A lower bound from overlapping impurity models for a 12-site piece of the triangular lattice in the Hubbard model

The sites, with one orbital each, lie on a triangular grid:

 1   2   3
   4   5   6
     7   8   9  10
              11  12

The 21 nearest-neighbour bonds are 1–2–3, 4–5–6, 7–8–9–10–11–12, 1–4, 2–4, 2–5, 3–5, 3–6, 4–7, 5–7, 5–8, 6–8, 6–9, 9–11 and 10–12. The Hamiltonian is H = −t Σ hᵢⱼ + Σ εᵢnᵢ + U Σ nᵢ↑nᵢ↓, where hᵢⱼ = Σσ (c†ᵢσ cⱼσ + h.c.) hops along a bond. Here t = 1 and U = 1, so energies are in units of t. The site energy εᵢ is 2 on site 5, and 0 elsewhere.

We bound E₀, the lowest energy of this finite lattice model with eight electrons, by writing H as small impurity models plus free electrons.

Bounds are rounded outwards (lower ones down, upper ones up). Gaps and their percentages come from the printed numbers.

The one-electron levels are −3.556, −2.658, −1.713, −1, −0.186, 0.656, 1 (twice), 1.332, 1.865, 2 and 3.261, so eight free electrons close a shell below a gap of 0.814. The best determinant found gives −16.436 and a Lanczos vector of spin 0 over 245,025 determinants gives E₀ ≤ −16.546. The difference, 0.110, serves as the correlation energy.

Let P be the spin-summed density matrix of free electrons at a temperature τ. For τ = 0.1, the best of seven tried for single sites, the chemical potential is −0.59 and the occupations, each rounded from its full value, are over 1.99 (×3), 1.97, 0.03 and under 0.01 (×7). In P, site i is tied to just one other orbital, its bath fᵢ ∝ Σ Pᵢⱼcⱼ over j ≠ i. Since n↑n↓ = 0.5(n − 1)² + 0.5(n − 1), we take from H, for each site, the two-orbital piece 0.5(nᵢ − 1)² − vΣσ(c†ᵢσfᵢσ + h.c.) + a(nᵢ − 1) + b(Σσ f†ᵢσfᵢσ − 1), with fᵢ normalized. What remains has no interaction, and the lowest energies of all the parts add up to a lower bound, although the fᵢ overlap. A piece's lowest energy is taken over all electron numbers. Below, fᵢ is row i of 100P, rounded and without its smallest entries, for the first of the equivalent sites; v, a and b are tuned; and the slack is the piece's mean in the symmetry-averaged trial state less its bound.

sites | fᵢ ∝ | v | a | b | energy ≥ | slack
1 | 52c₂ + 52c₄ − 21c₆ − 21c₈ − 16c₉ + 14c₅ + 13c₁₂ + 10c₃ + 10c₇ + 8c₁₀ + 8c₁₁ | 0.31 | 0.21 | −0.41 | −0.5558 | 0.013
2, 4 | 55c₃ + 52c₁ + 45c₄ + 27c₅ − 23c₈ − 13c₉ − 11c₇ + 10c₆ + 8c₁₂ | 0.6 | 0.9 | 0.46 | −1.0308 | 0.013
3, 7 | 59c₆ + 55c₂ − 42c₇ + 27c₅ − 11c₄ + 10c₁ + 9c₉ − 8c₁₂ − 7c₁₀ − 7c₁₁ − 6c₈ | 0.35 | 0.48 | 0.28 | −0.5108 | 0.023
5 | 31c₆ + 31c₈ + 27c₂ + 27c₃ + 27c₄ + 27c₇ + 14c₁ + 12c₉ − 8c₁₂ − 6c₁₀ − 6c₁₁ | 0.5 | 0.44 | −0.82 | −1.2304 | 0.009
6, 8 | 59c₃ + 45c₈ + 41c₉ + 31c₅ − 23c₄ − 21c₁ − 14c₁₂ + 10c₂ − 6c₇ − 3c₁₀ − 3c₁₁ | 0.54 | 0.82 | 0.41 | −0.9069 | 0.012
9 | 41c₆ + 41c₈ + 40c₁₀ + 40c₁₁ + 25c₁₂ − 16c₁ − 13c₂ − 13c₄ + 12c₅ + 9c₃ + 9c₇ | 0.57 | −0.08 | −0.87 | −1.0878 | 0.013
10, 11 | 63c₁₁ + 53c₁₂ + 40c₉ + 8c₁ − 7c₃ − 7c₇ − 6c₅ − 3c₆ − 3c₈ | 0.68 | 1.02 | 0.25 | −1.2792 | 0.005
12 | 53c₁₀ + 53c₁₁ + 25c₉ − 14c₆ − 14c₈ + 13c₁ + 8c₂ − 8c₃ + 8c₄ − 8c₅ − 8c₇ | 0.42 | 0.51 | −0.25 | −0.8109 | 0.008

The 12 pieces add up to at least −11.1403. H's one-body matrix less theirs has eigenvalues e = −2.3748, −1.2730, −1.0722, −1.0630, −1.0598, −1.0597, −1.0589, −0.4974, 0.1654, 0.1934, 0.8109 and 2.3191, and the remainder is Σ e(n − 1) over those orbitals. With 8 electrons Σ e(n − 1) is at least −5.597, so E₀ ≥ −5.597 − 11.1403 = −16.7373. The 12 pieces' slacks add up to 0.149, which is 78% of the 0.1913 between this and the upper bound. The pieces take so much hopping that the gap at the Fermi level shrinks from 0.814 to almost nothing in the remainder.

With P unrounded, τ sets how far the baths reach. A piece can also be a bond with its baths (orthogonalized to it and each other), any one-body terms and tuned shares of U. Each bound is found and verified in about 0.2 s for sites and 1.9 s for bonds, and gaps are shares of the correlation energy.

τ | neighbours' share of Σ Pᵢⱼ², i ≠ j | E₀ ≥ from 12 sites | gap | E₀ ≥ from 21 bonds | gap
0.1 | 85% | −16.709 | 148% | −16.619 | 66%
0.2 | 89% | −16.769 | 203% | −16.646 | 91%
0.3 | 92% | −16.814 | 244% | −16.648 | 93%
0.5 | 95% | −16.917 | 337% | −16.648 | 93%
0.7 | 97% | −17.003 | 415% | −16.662 | 105%
1 | 98% | −17.079 | 485% | −16.686 | 127%
2 | 99% | −17.207 | 601% | −16.738 | 175%

Without baths, the bounds and gaps are −17.856 (1191%) for sites, −17.555 (917%) for bonds, −17.140 (540%) for triples and −16.884 (307%) for connected sets of four. At best, −16.619 ≤ E₀ ≤ −16.546. At other U, the best of those temperatures give:

U | best determinant | E₀ ≤ | τ | E₀ ≥ from sites | gap | τ | E₀ ≥ from bonds | gap
0.5 | −17.1447 | −17.1725 | 0.1 | −17.2160 | 156% | 0.1 | −17.1926 | 72%
2 | −15.029 | −15.457 | 0.1 | −16.040 | 136% | 0.1 | −15.720 | 61%
4 | −12.486 | −13.828 | 0.5 | −15.403 | 117% | 1 | −14.632 | 60%
8 | −9.409 | −11.992 | 0.7 | −14.675 | 104% | 1 | −13.421 | 55%